TM gap above band 2 of a rectangular photonic crystal of round rods, with plane group pg

Light in the plane of an infinite crystal obeys −∇²E = (2πν)² εE, for the field perpendicular to the plane, where ν is 1 over the vacuum wavelength. The cell is spanned by perpendicular vectors of lengths 1 and 1.5. With centres in fractional coordinates, ε = 16 in discs of radius 0.11 centred at (0.4, 1/4) and (0.6, 3/4); ε = 16 in discs of radius 0.22 centred at (0.1, 0.9) and (0.9, 0.4); and ε = 1 elsewhere. Bound max ν₂(k) and min ν₃(k) over the Brillouin zone.

Bounds, including that on |k|, are rounded outwards (lower ones down, upper ones up). So are the percentages that bound gap/midgap, which come from the printed bounds on ν.

Wave vectors are listed in the reciprocal basis, so exp(2πi G·r) is periodic for integers G = (h, j), and |G|² = h² + (4/9)j². The discs fill f = 2×π×0.11²/1.5 ≈ 0.05068 and 2×π×0.22²/1.5 ≈ 0.2027 of the cell. So ε has mean 4.801 and Fourier coefficients 15 × Σ f F S, where F = 2J₁(x)/x at x = 2π|G| × radius, and S is the mean of exp(−2πi G·r) over the centres. These are the first few, with each entry calculated from unrounded values:

G | G² | x | F | S | coefficient
(0, 1) | 4/9 | 0.46, 0.92 | 0.974, 0.898 | 0, 0 | 0
(1, 0) | 1 | 0.69, 1.38 | 0.941, 0.779 | −0.809, 0.809 | 1.339
(1, 1) | 13/9 | 0.83, 1.66 | 0.916, 0.692 | −0.588, 0.345 − 0.476i | 0.318 − 1.001i
(0, 2) | 16/9 | 0.92, 1.84 | 0.898, 0.631 | −1, 0.309 + 0.951i | −0.089 + 1.826i
(1, 2) | 25/9 | 1.15, 2.30 | 0.843, 0.468 | 0.809, 0.25 + 0.769i | 0.874 + 1.095i
(2, 0) | 4 | 1.38, 2.76 | 0.779, 0.305 | 0.309, 0.309 | 0.470
(0, 3) | 4 | 1.38, 2.76 | 0.779, 0.305 | 0, 0 | 0

Write [g] for a function's matrix in the kept plane waves. Ritz's method, with [ε], gives upper bounds. By Cauchy–Schwarz, multiplication by a positive g is at least the operator that is [1/g]⁻¹ on those waves and 0 on the rest. Apply that to g = c − ε, with a constant c > 16. The omitted waves then decouple and see ε = c. So replacing [ε] by c − [1/g]⁻¹ gives lower bounds, so long as each omitted wave has |k + G|² ≥ cν².

Symmetry and time reversal leave 1/4 of the zone, a quadrilateral with corners Γ = (0, 0), Y = (0, 1/2), X = (1/2, 0) and S = (1/2, 1/2). There |k| ≤ 0.601, so c = (least omitted |G| − 0.601)²/0.4², rounded down, serves up to ν = 0.4. Where a coarse search puts the edges:

waves | next G² | c | ν₂ at (3/8, 0) | ν₃ at (1/2, 1/8) | time
15 | 4 | 12.2 | ≤ 0.247, no lower bound | ≤ 0.302, no lower bound | 3 ms
47 | 97/9 | 44.9 | [0.2369, 0.2414] | [0.2818, 0.2907] | 13 ms
133 | 256/9 | 139 | [0.24040, 0.24112] | [0.2883, 0.2898] | 89 ms
349 | 676/9 | 406 | [0.24092, 0.24107] | [0.28935, 0.28967] | 1.0 s

With 349 waves, the symmetry points and corners have:

k | vacuum ν² | ν₂ | ν₃
Γ | 0, 4/9 (×2) | [0.233, 0.234] | [0.333, 0.335]
Y | 1/9 (×2), 1 (×2) | [0.145, 0.147] | [0.368, 0.369]
X | 1/4 (×2), 25/36 (×4) | [0.231, 0.233] | [0.290, 0.291]
S | 13/36 (×4) | [0.216, 0.217] | [0.307, 0.308]

The quadratic form is convex in k. So on a triangle, the top Ritz value in the centre's two lowest states is greatest at a corner, and bounds ν₂ from above. Five triangles give ν₂ ≤ 0.2565:

corners | its ν there
Γ, Y, (1/4, 1/4) | 0.2565, 0.1624, 0.2239
Γ, (1/4, 0), (1/4, 1/4) | 0.2394, 0.2461, 0.2305
(1/4, 0), X, (1/4, 1/4) | 0.2455, 0.2515, 0.2384
(1/4, 1/4), Y, S | 0.2259, 0.1564, 0.2499
(1/4, 1/4), X, S | 0.2401, 0.2545, 0.2388

For ν₃, take the lower-bound form, replace it by its tangent in k at the centre, and add a large penalty, of rank two, on its own two lowest states there. The least eigenvalue is then at most ν₃², and concave in k, so it's least at a corner. Five triangles give ν₃ ≥ 0.2610:

corners | its ν there
Γ, Y, (1/4, 1/4) | 0.3115, 0.3567, 0.3221
Γ, (1/4, 0), (1/4, 1/4) | 0.3226, 0.3228, 0.3238
(1/4, 0), X, (1/4, 1/4) | 0.3219, 0.2610, 0.3173
(1/4, 1/4), Y, S | 0.3259, 0.3520, 0.2655
(1/4, 1/4), X, S | 0.3105, 0.2671, 0.2829

Now bisect the worst cell repeatedly, each half keeping its parent's bound if that is better.

triangles | max ν₂ ≤ | min ν₃ ≥ | gap/midgap ≥ | time
2 + 2 | 0.2631 | 0.2381 | not proved | 0.6 s
5 + 5 | 0.2565 | 0.2610 | 1.7% | 1.9 s
20 + 20 | 0.2444 | 0.2851 | 15.3% | 9.2 s
80 + 80 | 0.2423 | 0.2890 | 17.5% | 40 s
80 + 240 | 0.2423 | 0.2890 | 17.5% | 97 s

So 0.2423 < ν < 0.2890 has no TM mode. Conversely ν₂ ≥ 0.2421 at (21/64, 0) and ν₃ ≤ 0.2894 at (1/2, 3/16), which encloses both edges and limits the ratio to 17.8%. Before rounding, the cutoff's uncertainty in those two levels makes up nearly all of the enclosures' combined width. Those two Ritz states hold 96% and 85% of their electric energy where ε = 16.

TE modes fill this gap: band 1 runs from 0 at Γ to above 0.385 at S.

With 147 waves and other sizes:

radius | max ν₂ | min ν₃
0.095, 0.205 | [0.250, 0.252] | [0.310, 0.314]
0.105, 0.215 | [0.244, 0.246] | [0.294, 0.298]
0.115, 0.225 | [0.238, 0.240] | [0.280, 0.283]
0.125, 0.235 | [0.233, 0.234] | [0.267, 0.270]

Raising ε anywhere lowers every frequency, so 0.252 < ν < 0.267 stays free of TM modes even if each radius errs independently by up to 0.015.